What does it cost to align the spins of Es⁶⁸⁺?

Es⁶⁸⁺ (gallium-like einsteinium) has 31 electrons and a fixed nucleus, with H = Σᵢ(−½∇ᵢ² − 99/rᵢ) + W (continuum, nonrelativistic, atomic units), where W sums 1/rᵢⱼ over 465 pairs. Bound the lowest energy E(S) at total spin S = 1/2, 5/2, 11/2, 15/2, 19/2, 21/2, 23/2, 29/2 and 31/2, and compare it with the ground state's, E₀.

Bounds, including those on the percentage cost of full polarization, are rounded outwards (lower ones down, upper ones up). Gaps and percentages come from the printed numbers.

The Hartree–Fock determinant [Ar] 3d¹⁰ 4s² 4p ²P° gives E₀ ≤ −26391. A multiplet of spin S or more has a component with 31/2 + S electrons up and 31/2 − S down, which fill levels separately. Without W, shell n holds n² of each at −4900.5/n²:

S | up, by shell | down, by shell | Σ 1/(2n²) | E(S) ≥
1/2 | 1 + 4 + 9 + 2 | 1 + 4 + 9 + 1 | 99/32 | −30322
5/2 | 1 + 4 + 9 + 4 | 1 + 4 + 8 | 221/72 | −30084
11/2 | 1 + 4 + 9 + 7 | 1 + 4 + 5 | 863/288 | −29369
15/2 | 1 + 4 + 9 + 9 | 1 + 4 + 3 | 283/96 | −28893
19/2 | 1 + 4 + 9 + 11 | 1 + 4 + 1 | 835/288 | −28417
21/2 | 1 + 4 + 9 + 12 | 1 + 4 | 23/8 | −28178
23/2 | 1 + 4 + 9 + 13 | 1 + 3 | 89/32 | −27260
29/2 | 1 + 4 + 9 + 16 | 1 | 5/2 | −24503
31/2 | 1 + 4 + 9 + 16 + 1 | 0 | 101/50 | −19799

This already excludes S ≥ 29/2 for the ground state. Smearing the 31 electrons to Gaussians of width s lowers their repulsion, and their difference from a screening charge (charges q shaped like exp(−r²/a²)) has a positive Coulomb energy. Dropping that square gives Onsager's inequality W ≥ Σᵢu(rᵢ) − D, with u(r) = maxₛ[Σq erf(r/√(a² + s²))/r − 1/(√(2π)s)] and D = ΣΣqq′/√(π(a² + a′²)). That leaves independent electrons, whose lowest levels we add up. In −½∇² − 99/r + u with no condition on the spin, (q, a) = (1.5, 0.014), (6.1, 0.041), (17.4, 0.11), (5.8, 0.22) gives D ≤ 3795.24 and, per electron, the lower bounds 1s² −4499.81, 2s² −932.01, 2p⁶ −911.90, 3s² −352.71, 3p⁶ −343.00, 3d¹⁰ −324.92, 4s² −182.10, 4p −177.60, so E₀ ≥ −22889.46 − 3795.24 ≥ −26685.

Refitting the screening for each S, and taking a determinant of that spin, brackets each excitation energy:

S | determinant | E(S) ≤ | E(S) ≥ | E(S) − E₀
1/2 | [Ar] 3d¹⁰ 4s² 4p | −26391 | −26685 | 0 to 294
5/2 | [Ar] 3d⁹ 4s 4p³ | −26245 | −26533 | 0 to 440
11/2 | [Ar] 3d⁶ 4s 4p³ 4d³ | −25783 | −26055 | 336 to 902
15/2 | [Ne] 3s² 3p⁵ 3d⁵ 4s 4p³ 4d⁵ | −25452 | −25712 | 679 to 1233
19/2 | [Ne] 3s² 3p³ 3d⁵ 4s 4p³ 4d⁵ 4f² | −25086 | −25332 | 1059 to 1599
21/2 | [Ne] 3s 3p³ 3d⁵ 4s 4p³ 4d⁵ 4f³ | −24894 | −25133 | 1258 to 1791
23/2 | 1s² 2s² 2p⁵ 3s 3p³ 3d⁵ 4s 4p³ 4d⁵ 4f⁴ | −24131 | −24355 | 2036 to 2554
29/2 | 1s² 2s 2p³ 3s 3p³ 3d⁵ 4s 4p³ 4d⁵ 4f⁷ | −21779 | −21955 | 4436 to 4906
31/2 | 1s 2s 2p³ 3s 3p³ 3d⁵ 4s 4p³ 4d⁵ 4f⁷ 5s | −17317 | −17456 | 8935 to 9368

Here are the certificates for four of these rows. For S = 5/2, (q, a) = (1.5, 0.014), (6.2, 0.041), (16.6, 0.11), (6.6, 0.23) and D ≤ 3728.98 (the unrounded sum of self-energies near 64.1, 374, 999, 75.6 and cross terms near 242, 253, 48.5, 989, 198, 485). For S = 11/2, (q, a) = (1.7, 0.015), (6.3, 0.042), (13.6, 0.11), (9.3, 0.24) and D ≤ 3481.60 (the unrounded sum of self-energies near 76.9, 377, 671, 144 and cross terms near 271, 235, 74.2, 821, 271, 541). For S = 21/2, (q, a) = (1.5, 0.014), (5.4, 0.04), (9.4, 0.09), (14.7, 0.23) and D ≤ 3216.30 (the unrounded sum of self-energies near 64.1, 291, 392, 375 and cross terms near 216, 175, 108, 582, 384, 631). For S = 31/2, (q, a) = (1.3, 0.021), (3.9, 0.053), (9.6, 0.12), (16.1, 0.24) and D ≤ 2458.10 (the unrounded sum of self-energies near 32.1, 114, 306, 431 and cross terms near 100, 116, 98.0, 322, 288, 650). Lower bounds on the filled levels:

subshell | S = 5/2 | S = 11/2 | S = 21/2 | S = 31/2
1s | 1↑ 1↓ −4502.76 | 1↑ 1↓ −4514.91 | 1↑ 1↓ −4532.87 | 1↑ −4634.53
2s | 1↑ 1↓ −934.99 | 1↑ 1↓ −946.47 | 1↑ 1↓ −959.54 | 1↑ −1007.52
2p | 3↑ 3↓ −914.93 | 3↑ 3↓ −926.75 | 3↑ 3↓ −940.84 | 3↑ −997.16
3s | 1↑ 1↓ −354.36 | 1↑ 1↓ −360.76 | 1↑ −367.70 | 1↑ −384.28
3p | 3↑ 3↓ −344.78 | 3↑ 3↓ −351.64 | 3↑ −359.17 | 3↑ −378.13
3d | 5↑ 4↓ −327.07 | 5↑ 1↓ −335.23 | 5↑ −343.96 | 5↑ −366.05
4s | 1↑ −182.58 | 1↑ −184.98 | 1↑ −187.31 | 1↑ −193.23
4p | 3↑ −178.13 | 3↑ −180.67 | 3↑ −183.20 | 3↑ −189.82
4d | empty | 3↑ −173.18 | 5↑ −176.07 | 5↑ −183.26
4f | empty | empty | 3↑ −167.88 | 7↑ −174.23
5s | empty | empty | empty | 1↑ −116.02

So E(5/2) ≥ −22803.08 − 3728.98 ≥ −26533, E(11/2) ≥ −22572.53 − 3481.60 ≥ −26055, E(21/2) ≥ −21915.77 − 3216.30 ≥ −25133 and E(31/2) ≥ −14997.07 − 2458.10 ≥ −17456. As −26055 > −26391, every ground state of Es⁶⁸⁺ has S ≤ 9/2. S = 5/2 is not excluded: its determinant is 146 above the best one, but its gap is 288. Between neighbouring rows the bounds prove E(5/2) < E(11/2), E(11/2) < E(15/2), E(15/2) < E(19/2), E(21/2) < E(23/2), E(23/2) < E(29/2) and E(29/2) < E(31/2).

Each gap, split by evaluating the steps in the determinant, against its exchange energy X (uncertified):

S | gap | smearing loss | dropped square | the rest | X | gap/X
1/2 | 294 | 131 | 160 | 3 | 315 | 0.93
5/2 | 288 | 128 | 157 | 3 | 311 | 0.93
11/2 | 272 | 120 | 149 | 3 | 301 | 0.90
15/2 | 260 | 114 | 143 | 3 | 297 | 0.88
19/2 | 246 | 107 | 138 | 1 | 297 | 0.83
21/2 | 239 | 104 | 133 | 2 | 299 | 0.80
23/2 | 224 | 97 | 125 | 2 | 290 | 0.77
29/2 | 176 | 74 | 100 | 2 | 277 | 0.64
31/2 | 139 | 52 | 85 | 2 | 251 | 0.55

From S = 1/2 to 31/2 the antiparallel pairs, which no Fermi hole keeps apart, go from 240 to 0, and the smearing loss from 42% to 21% of X. Full polarization costs between 33.8% and 35.2% of the total binding energy.